Certified bond orders and spin densities of a seven-site cluster with 14 bonds in the Hubbard model

The seven sites have one orbital each, and the 14 bonds are 1–2–…–7, 1–7, 2–5, 2–6, 2–7, 3–6, 3–7, 4–6 and 5–7. The Hamiltonian is H = −Σ tᵢⱼhᵢⱼ + U Σ nᵢ↑nᵢ↓, where hᵢⱼ = Σσ (c†ᵢσ cⱼσ + h.c.) hops along a bond. The hopping tᵢⱼ is 0.3 on 3–6 and 5–6, and 1 on the other bonds, with U = 1.

Consider the lowest state of this finite lattice model with five electrons and total spin S = Sᶻ = 1/2, or the equal mixture if there are several. We bound its expectation values of 12 local operators X, such as h₂₇, Sᶻ₃, n₆↑n₆↓ and S₂·S₇. A bond's order is ⟨hᵢⱼ⟩/2.

Bounds are rounded outwards (lower ones down, upper ones up). Ratios and percentages come from the printed numbers.

The one-electron levels are −3.813, −0.931, 0, 0.396, 0.627, 1 and 2.721, so five free electrons leave an open shell, with one in the orbital at 0. Site by site, the frontier orbital is (0, 0, 0.71, 0, −0.71, 0, 0) at 0. A Lanczos vector of spin 1/2 over 735 determinants shows that the lowest doublet has ⟨H⟩ ≤ −8.7519, against −8.6800 for the best determinant found, a correlation energy of 0.0719. So that doublet's ⟨X⟩ lies between the least and greatest values over all moments that obey its ceiling on ⟨H⟩, make ⟨A†B⟩ a positive semidefinite matrix, and have ⟨A†Z⟩ = 0 for Z = Σnᵢ − 5 and the total Sᶻ − 1/2 and S⁺. They are also invariant under the four permutations of the sites that preserve H. A and B run over 1, cᵢσ, nᵢ, nᵢ↑nᵢ↓, cᵢ↑cᵢ↓ and the spins Sᵢ and the families below, together with adjoints, spin-rotated images and i ↔ j.

level | added | moments | ⟨H⟩ ≥ | room under the ceiling | room/correlation energy | seconds for all X
1 | nᵢ↓cᵢ↑ on the 7 sites | 233 | −8.8129 | 0.0610 | 85% | 2.1
2 | Sᶻᵢcⱼ↑ + S⁻ᵢcⱼ↓ on the 14 bonds | 664 | −8.7691 | 0.0172 | 24% | 14
3 | Sᶻᵢcₖ↑ + S⁻ᵢcₖ↓ on the 6 pairs i, k two bonds apart; c†c and cc on all 21 pairs (the D, Q and G conditions) | 1423 | −8.7536 | 0.0017 | 2.4% | 90
4 | stationarity conditions, ⟨[H, A†B]⟩ = 0, true of any eigenstate, for A and B of the form cᵢ↑ or nᵢ↓cᵢ↑ | 1443 | −8.7533 | 0.0014 | 1.9% | 89

Each end of each interval on ⟨X⟩ has its own verified certificate.

X | free electrons | level 1 | level 2 | level 3 | level 4 | symmetry-averaged trial state
h₁₂ | 1.095 | [0.92, 1.18] | [1.008, 1.138] | [1.0610, 1.1008] | [1.0779, 1.0835] | 1.0818
h₂₃ | 0.484 | [0.35, 0.61] | [0.414, 0.549] | [0.4600, 0.5018] | [0.4790, 0.4827] | 0.4806
h₂₆ | 0.485 | [0.28, 0.70] | [0.36, 0.60] | [0.4449, 0.5146] | [0.4771, 0.4836] | 0.4798
h₂₇ | 1.199 | [1.02, 1.35] | [1.125, 1.285] | [1.1821, 1.2314] | [1.2052, 1.2080] | 1.2073
h₃₄ | 0.875 | [0.62, 1.01] | [0.71, 0.93] | [0.7910, 0.8537] | [0.8198, 0.8261] | 0.8233
h₂₇ − h₂₆ | 0.714 | [0.42, 0.98] | [0.57, 0.87] | [0.6818, 0.7722] | [0.7228, 0.7304] | 0.7275
Sᶻ₃ | 0.250 | [0.165, 0.299] | [0.227, 0.284] | [0.2589, 0.2654] | [0.2612, 0.2625] | 0.2622
Sᶻ₆ | 0.000 | [−0.11, 0.10] | [−0.067, 0.042] | [−0.0238, −0.0078] | [−0.0167, −0.0143] | −0.0160
n₄↑n₄↓ | 0.239 | [0.05, 0.27] | [0.115, 0.228] | [0.1592, 0.1940] | [0.1734, 0.1788] | 0.1770
n₆↑n₆↓ | 0.039 | [0.004, 0.095] | [0.018, 0.063] | [0.0313, 0.0450] | [0.0375, 0.0394] | 0.0384
S₂·S₆ | −0.022 | [−0.39, 0.39] | [−0.051, 0.001] | [−0.0276, −0.0181] | [−0.0252, −0.0205] | −0.0226
S₂·S₇ | −0.135 | [−0.41, 0.41] | [−0.185, −0.113] | [−0.1603, −0.1407] | [−0.1511, −0.1485] | −0.1499

Level 1 proves that ⟨h₂₇⟩ > ⟨h₂₆⟩. Level 3 proves that the interaction lowers ⟨S₂·S₇⟩ and that the spin density on site 6 is negative. Subtracting level 4's intervals of h₂₇ and h₂₆ would give [0.7216, 0.7309], 1.22 times as wide as bounding the difference itself.

A worse trial state raises the ceiling. At level 3 the interval for h₂₆ then grows like this:

ceiling raised by | room | interval | width/√room
0 | 0.0017 | [0.4449, 0.5146] | 1.7
0.002 | 0.0037 | [0.4280, 0.5312] | 1.7
0.005 | 0.0067 | [0.4099, 0.5490] | 1.7
0.03 | 0.0317 | [0.3271, 0.6293] | 1.7

From the first row to the third, the width goes as the room to the power 0.50, near the ½ expected if the least energy at fixed ⟨X⟩ is quadratic in ⟨X⟩.